Two-mode Dicke model of 4 qubits with a direct dipole coupling

N = 4 qubits with Pauli matrices X, Y, Z couple to two untruncated modes through q = a + a†, q′ = b + b† and y = ΣXᵢ/√N. In units of a's quantum,
H = a†a + 4b†b + 0.25ΣZᵢ + 0.6qy + 0.25q′y − 0.25y².
Enclose the ground energy E over all spin sectors, and ⟨q²⟩.

Bounds are rounded outwards (lower ones down, upper ones up), and product states' energies are rounded up. Gaps come from the printed numbers.

With |A|² = A†A, a†a = |a − a†|²/4 + q²/4 − 1/2, so the commuting coordinates x = (q, q′, y) have the potential xᵀKx/4, with K = [1, 0, 1.2; 0, 4, 0.5; 1.2, 0.5, −1]. The qubits' splitting is Δ = 0.5. If their total spin were an oscillator (Holstein–Primakoff), the squared frequencies would be the eigenvalues of diag(1, 4, 0.5)(K + diag(0, 0, 0.5)), so z³ − 16.75z² + 10.53z + 16.02 = 0 and z ≈ −0.703, 1.42, 16.0. A negative root means that ⟨X⟩ = 0 is unstable at large N, so there is no estimate. A product state with ⟨X⟩ = 0.975, and each mode in its best Gaussian state, gives E ≤ −2.61348. Ritz's method on 16605 permutation-symmetric states about ⟨X⟩ = 0 gives E ≤ −2.62227, a gain of C ≈ 0.00879.

From below, subtract |A|²/4 for one operator A on each mode and each qubit, as if the ground state were a Gaussian in x.
For a: A = (a − a†) + 0.987q + 1.18y. Its commutator leaves (0.987 − 1)/2 = −0.0065.
For b: A = 2(b − b†) − 0.001q + 1.999q′ + 0.248y. Its commutator leaves (3.998 − 4)/2 = −0.001.
For a qubit: A = −icY + 1.583(X − y/√4) + (0.153q + 0.016q′ + 0.22y)/√4. Its own X has the weight 1.583 + (0.22 − 1.583)/4 = 1.24225, so c = 0.5/1.24225 ≈ 0.40250 makes the commutator supply 0.25Z. In the sum over the group, Σ(X − y/√N)² = N − y² and its cross terms cancel, so the group costs 4(c² + 1.583²)/4 ≤ 2.6679.
Let W's rows be the linear forms in x that end each A. What is left of K is
K + diag(0, 0, 1.583²) − WᵀW = [0.002421, −0.000449, 0.001928; −0.000449, 0.003743, 0.000728; 0.001928, 0.000728, 0.003585].
That is positive semidefinite, with the nonzero pivots 0.0024, 0.0037, 0.0017, so E ≥ −0.0065 − 0.001 − 2.6679 = −2.6754.

With more digits, and with parts of W left out:
restriction | lower bound | gap/C | time
no x in the modes' A (adiabatic) | −5.115 | 284 | 20 ms
W diagonal | −3.575 | 108 | 10 ms
no q or q′ in the qubits' A | −2.679 | 6.5 | 20 ms
no y in the modes' A | −3.109 | 55 | 10 ms
no restriction | −2.67181 | 5.6 | 10 ms

Re-optimized squares give H + 0.05q² ≥ −2.40219 and H − 0.05q² ≥ −3.06319. Subtracting E ≤ −2.62227 and dividing shows 4.4016 ≤ ⟨q²⟩ ≤ 8.8184 in the ground state, where a's vacuum has 1.

With one thing changed, and C taken afresh in each row:
change | product state's ⟨X⟩ | its energy | oscillator estimate | E | gap/C
mode–qubit couplings × 0.25 | 0.806 | −1.390 | unstable | [−1.476, −1.456] | 0.30
× 0.5 | 0.896 | −1.597 | unstable | [−1.680, −1.641] | 0.89
× 0.75 | 0.95 | −2.001 | unstable | [−2.074, −2.021] | 2.7
× 1.5 | 0.993 | −4.4411 | unstable | [−4.4788, −4.4440] | 12
× 2 | 0.997 | −7.0469 | unstable | [−7.0720, −7.0482] | 18
each N × 4 | 0.979 | −10.4198 | unstable | [−10.4625, −10.4249] | 7.4
each N × 20 | 0.98 | −52.0578 | unstable | [−52.0974, −52.0627] | 7.1